Quantum free energy of scalar vibrations on the edge-decorated honeycomb lattice with two types of bond at T = 1/4

The infinite edge-decorated honeycomb lattice has sites A to E in each cell (r₁,r₂). With a bare letter meaning cell 0, the bonds of type 1 are the translates of A–B, A–C, B–D(−1,0) and C–D; those of type 2 are the translates of A–E(0,−1) and D–E. Each site has one displacement u, with mass 1 and a pinning energy (1/2)u². Bonds have energy ½κ(u − u′)², with κ = 3 on type 1 and 1 on type 2. With ħ and Boltzmann's constant 1, bound W, the excess of the quantum over the classical free energy per mode.

Bounds are rounded outwards (lower ones down, upper ones up), and the gaps between them come from the printed numbers.

W is the mean of g = T ln(sinh y/y), y = 2√x, over the eigenvalues x = ω² of D, the matrix of force constants. As a sum of T ln(1 + x/ν²) over Matsubara frequencies ν, g(x) has derivatives of alternating sign. The absolute entries of D map the site weights (2, 2, 2, 2, 1) to (29, 26, 26, 29, 7), at most 29/2 times as much, so x ≤ 29/2, and pinning gives x ≥ 1.

Summing the squares in a row of Dᵏ gives the diagonal of D²ᵏ.
At A and D, D²: 8² + 2×3² + 1² = 83; D⁴: 83² + 2×45² + 11² + 2×9² + 1² = 11223; D⁶: 945² + 2×591² + 2×207² + 117² + 2×27² + 19² + 2×9² + 2×3² = 1692973.
At B and C, D²: 7² + 2×3² = 67; D⁴: 67² + 2×45² + 2×9² + 2×3² = 8719; D⁶: 739² + 2×591² + 2×198² + 2×54² + 2×27² + 2×3² = 1330399.
At E, D²: 3² + 2×1² = 11; D⁴: 3×11² + 4×3² = 399; D⁶: 2×117² + 55² + 4×54² + 4×9² = 42391; D⁸: 2×1315² + 4×756² + 399² + 4×234² + 4×27² + 4×9² = 6126059.

For k = 0, 1, …, the moments mₖ = ⟨xᵏ⟩ begin 1, 33/5, 311/5, 3423/5, 40283/5, 490323/5, 1217827, 76646211/5. The means of (29/2 − x)xᵏ begin 79/10, 67/2, 2173/10, 18701/10, 187561/10, 2041097/10. Those of (x − 1)xᵏ begin 28/5, 278/5, 3112/5, 7372, 90008, 5598812/5, and with both factors 128/5, 919/5, 8264/5, 16886.

A Gauss, Radau or Lobatto rule replaces the spectrum by a few weighted nodes with the same moments up to order K, fixing none, one or both ends of x's range as nodes. The others are the roots of a polynomial that is orthogonal under the weight which vanishes at those ends. The rule integrates a Hermite interpolant of g, whose remainder has one sign, so rules with a node at 1 give lower bounds and the others upper bounds.
K = 1: Lobatto gives (79/135) g(1) + (56/135) g(29/2) ≈ 0.087 + 0.507, so W ≥ 0.594.
   Gauss gives g(33/5), so W ≤ 0.703.
K = 2: Radau gives (233/625) g(1) + (392/625) g(139/14) ≈ 0.055 + 0.591, so W ≥ 0.646.
   Radau gives 0.77002 g(335/79) + 0.2300 g(29/2) ≈ 0.3869 + 0.2813, so W ≤ 0.669.
K = 3: Lobatto gives 0.2783 g(1) + 0.5659 g(919/128) + 0.15577 g(29/2) ≈ 0.0414 + 0.4226 + 0.1905, so W ≥ 0.6545.
   Gauss, from the roots of 233x² − 3426x + 8119, gives 0.5858 g(2.970) + 0.41421 g(11.734) ≈ 0.2219 + 0.4384, so W ≤ 0.6603.
K = 4: Radau, from the roots of 821x² − 13912x + 46878, gives 0.1813 g(1) + 0.47694 g(4.6403) + 0.34178 g(12.305) ≈ 0.02698 + 0.25688 + 0.37377, so W ≥ 0.6576.
   Radau, from the roots of 9907x² − 124904x + 257151, gives 0.51605 g(2.5915) + 0.39132 g(10.016) + 0.09263 g(29/2) ≈ 0.1749 + 0.3709 + 0.1133, so W ≤ 0.6591.
K = 5: Lobatto, from the roots of 71077x² − 1070808x + 3099158, gives 0.14312 g(1) + 0.456047 g(3.90792) + 0.3402922 g(11.15754) + 0.060542 g(29/2) ≈ 0.021297 + 0.214972 + 0.347798 + 0.074049, so W ≥ 0.65811.
   Gauss, from the roots of 30625x³ − 671173x² + 4055606x − 5985914, gives 0.4178963 g(2.19095) + 0.3010153 g(7.02409) + 0.2810884 g(12.7008) ≈ 0.12320 + 0.22122 + 0.31415, so W ≤ 0.65857.

Gaps are relative to the last row's midpoint, W ≈ 0.658, and K = 9 is skipped.
K | W ≥ | W ≤ | gap/W
6 | 0.65832 | 0.65847 | 0.023%
7 | 0.658363 | 0.658408 | 0.0068%
8 | 0.658384 | 0.658398 | 0.0021%
10 | 0.6583901 | 0.6583917 | 0.00024%
11 | 0.65839059 | 0.65839111 | 7.9×10⁻⁵%
These rules and 20 exact moments took 0.07 s. The Wigner–Kirkwood series begins 11/10 − 311/225 + 2608/675 − 322264/23625 ≈ −10.06, with growing terms. At K = 8, knowing only x ≤ 29 gives W ≤ 0.658403, and having no ceiling W ≤ 0.658408, which multiply the gap by 1.4 and 1.7. A floor of 0 in place of 1 gives W ≥ 0.658372, which multiplies it by 1.9.

The derivatives of √x and ln x alternate too, so the K = 11 rules put the zero-point energy per mode at 1.207857 ≤ ⟨ω⟩/2 ≤ 1.207892. Applied to T ln(2 sinh y), which includes the classical T ln(ω/T), they give the whole free energy per mode, 1.207422 ≤ f ≤ 1.207474.